Weighted clusters for the mixed-spin (1/2, 1) Heisenberg model on a modulated dice lattice, J = (1, 0.4, 0.2)

Spins 1/2 (A and B sites) and 1 (C sites) sit on an infinite dice lattice with a periodic pattern of couplings. Its 2D cell has nine sites (A1, A2, B, C1 to C6), and C2(−1,0) is C2 shifted by (−1,0) cells. Each cell's 18 bonds form three symmetry classes:
class 1, J₁ = 1: A1–C2(−1,0), A1–C5, A1–C6, A2–C1(1,−1), A2–C3, A2–C4 (making three-arm stars)
class 2, J₂ = 0.4: A1–C1, A1–C3(−1,0), A1–C4, A2–C2(0,−1), A2–C5(1,0), A2–C6 (making three-arm stars)
class 3, J₃ = 0.2: B–C1, B–C2, B–C3, B–C4(0,1), B–C5(0,1), B–C6 (making six-arm stars)
H = Σ J Sᵢ·Sⱼ counts each bond once, with ħ = 1. Bound the ground-state energy per site, e.

Bounds are rounded outwards (lower ones down, upper ones up). Gaps and percentages come from the printed numbers.

Let c₁, c₂, c₃ be the means of ⟨S·S⟩ over each class. Then e = (2/3)c₁ + (4/15)c₂ + (2/15)c₃. Adding angular momenta shows 3c₁ + c₂ ≥ −5/2 on a four-arm star (A1, C1, C5, C6, C2(−1,0)), 3c₁ + 3c₂ ≥ −7/2 on a six-arm star (A1, C1, C4, C5, C6, C2(−1,0), C3(−1,0)) and 6c₃ ≥ −7/2 on a six-arm star (B, C1, C2, C3, C6, C4(0,1), C5(0,1)). Multiplying by 0.2, 1/45 and 1/45 and summing gives e ≥ −0.6556.

Any state bounds e from above. These repeat a unit along the given cell vectors, perhaps with commuting or disjoint gates on top, so that interval arithmetic can evaluate them on the infinite lattice.
optimized unit | repeated by | e ≤
nine unentangled spins | (1,0) (0,1) | −0.5333
nine spins with 18 commuting gates exp(−iθSᶻSᶻ), one a bond, in local axes | (1,0) (0,1) | −0.6260
one 10-site and one 8-site cluster | (1,0) (1,−2) | −0.6169
one 10-site and one 8-site cluster joined by six 3-site gates | (1,0) (1,−2) | −0.6254

For Anderson's cluster bound, spread one cell's total couplings, 6 for c₁, 2.4 for c₂ and 1.2 for c₃, over the matching terms in a cluster, to make an operator W. Averaged over its symmetry copies, ⟨W⟩ = 9e in the ground state, so e ≥ λ/9 for its lowest eigenvalue λ. The weights can be tuned, and other terms added with weights that cancel over equivalent places, since neither changes that average. These are six of 49 clusters tried with tuned weights, each the best trade-off of bound and simplicity in its size range, except V, picked as a weaker contrast:
I, C1 with its three neighbours and one further site: C1, B, A1, A2(−1,1), C4(−1,1)
II, a square with two of its ten neighbours: A1, C1, B, C6, C4, C2(−1,0)
III, a class-2 bond with six of its seven neighbours: A1, C1, C6, B, C2(−1,0), A2(−1,1), C3(−1,0), C5
IV, A1 with its six neighbours and three further sites: A1, C1, C4, C3(−1,0), C5, C6, C2(−1,0), B, B(−1,0), B(0,−1)
V, a square with six of its ten neighbours: A1, C4, A2, C6, C1, C2(0,−1), B, B(0,−1), C3, C5
VI, a class-2 bond with its seven neighbours and two further sites: A1, C1, C6, B, C2(−1,0), A2(−1,1), C3(−1,0), C4, C5, C5(0,1), B(0,−1)

The table has certified lower bounds on e, with the number of free weights in brackets. The gap is from a row's best bound to the best trial state's energy, relative to that energy's magnitude, 0.6260.
cluster | sites | bonds by class | equal weights | tuned weights | added pair terms | added four-site terms | gap | seconds
I | 5 | 2+1+1 | −0.8428 | −0.8365 (1) | −0.8353 (2) | none free | 33% | <0.1
II | 6 | 2+2+2 | −0.6999 | −0.6994 (3) | −0.6984 (6) | none free | 12% | 0.1
III | 8 | 4+3+2 | −0.6944 | −0.6577 (6) | −0.6551 (17) | −0.6550 (31) | 4.6% | 1
IV | 10 | 3+3+6 | −0.6474 | −0.6466 (1) | −0.6465 (2) | none free | 3.3% | 2
V | 10 | 4+4+6 | −0.6868 | −0.6863 (4) | −0.6844 (7) | −0.6844 (10) | 9.3% | 2
VI | 11 | 4+5+5 | −0.6827 | −0.6435 (11) | −0.6405 (43) | not run | 2.3% | 40
On VI, tuned weights close 69% of the gap from −0.6827 and added pair terms 5.3%. The 8 sites of III beat the 10 of V by 0.0294.

Number the sites of IV from 1 to 10. Each row's terms share its weight evenly.
for | terms | equal weight | mean in a ground state of that W | tuned weight
c₁ | 1–5, 1–6, 1–7 | 6 | −0.639 | 6
c₂ | 1–2, 1–3, 1–4 | 2.4 | −0.482 | 2.4
c₃ | 2–8, 3–10, 4–9 | 0.6 | −0.751 | 0.5
c₃ | 5–10, 6–8, 7–9 | 0.6 | −0.642 | 0.7
Equal weights let c₃ be −0.751 on 2–8 but −0.642 on the equivalent 5–10. Tuning gives these two terms the weights 0.17 and 0.23, and both means become −0.693 in a mixture of the tuned W's lowest states. For total Sᶻ = 2, 3, 4, 5, 6, W's lowest levels are −5.8191, −5.8191, −5.8191, −5.4092, −4.9506, and no other sector goes below the least of them. With these rounded weights, interval Cholesky factorization proves W ≥ −5.8191, so e ≥ −0.6466.

The best lower bound is the table's entry for VI with added pair terms, whose certificate isn't printed. So −0.6405 ≤ e ≤ −0.6260, which is 0.0927 to 0.1072 below the unentangled state's −0.5333. Quantum Monte Carlo on 900 sites at temperature 1/20 gives an uncertified −0.6293 ± 0.0002, 77% of the way from the lower bound to the upper.
uncertified mean | optimum of cluster VI | best trial state | difference × coefficient in e
c₁ | −0.6379 | −0.6355 | 0.0016
c₂ | −0.4888 | −0.4804 | 0.0022
c₃ | −0.6368 | −0.5571 | 0.0106
The last column adds up to 0.0144, which differs from cluster VI's gap of 0.0145 owing to rounding.

Retuning cluster IV, without added terms, at other values of J₂ gives these bounds, beside its uncertified means:
J₂ | e ≥ | c₁ | c₂ | c₃
−0.2 | −0.5366 | −0.66 | 0.31 | −0.41
0 | −0.5337 | −0.66 | −0.34 | −0.70
0.2 | −0.5854 | −0.65 | −0.43 | −0.70
0.6 | −0.7144 | −0.62 | −0.53 | −0.69
0.8 | −0.7870 | −0.60 | −0.56 | −0.68
1.2 | −0.9413 | −0.56 | −0.60 | −0.67
Used as a trial state at another J₂, the original ground state has energy e + ((2/3)c₂)(J₂ − 0.4), which can't be below that row's bound. Since e ≤ −0.6260, J₂ = 1.2 gives c₂ ≥ (−0.9413 + 0.6260)/(8/15) ≥ −0.592 and J₂ = 0 gives c₂ ≤ (−0.5337 + 0.6260)/(−4/15) ≤ −0.346.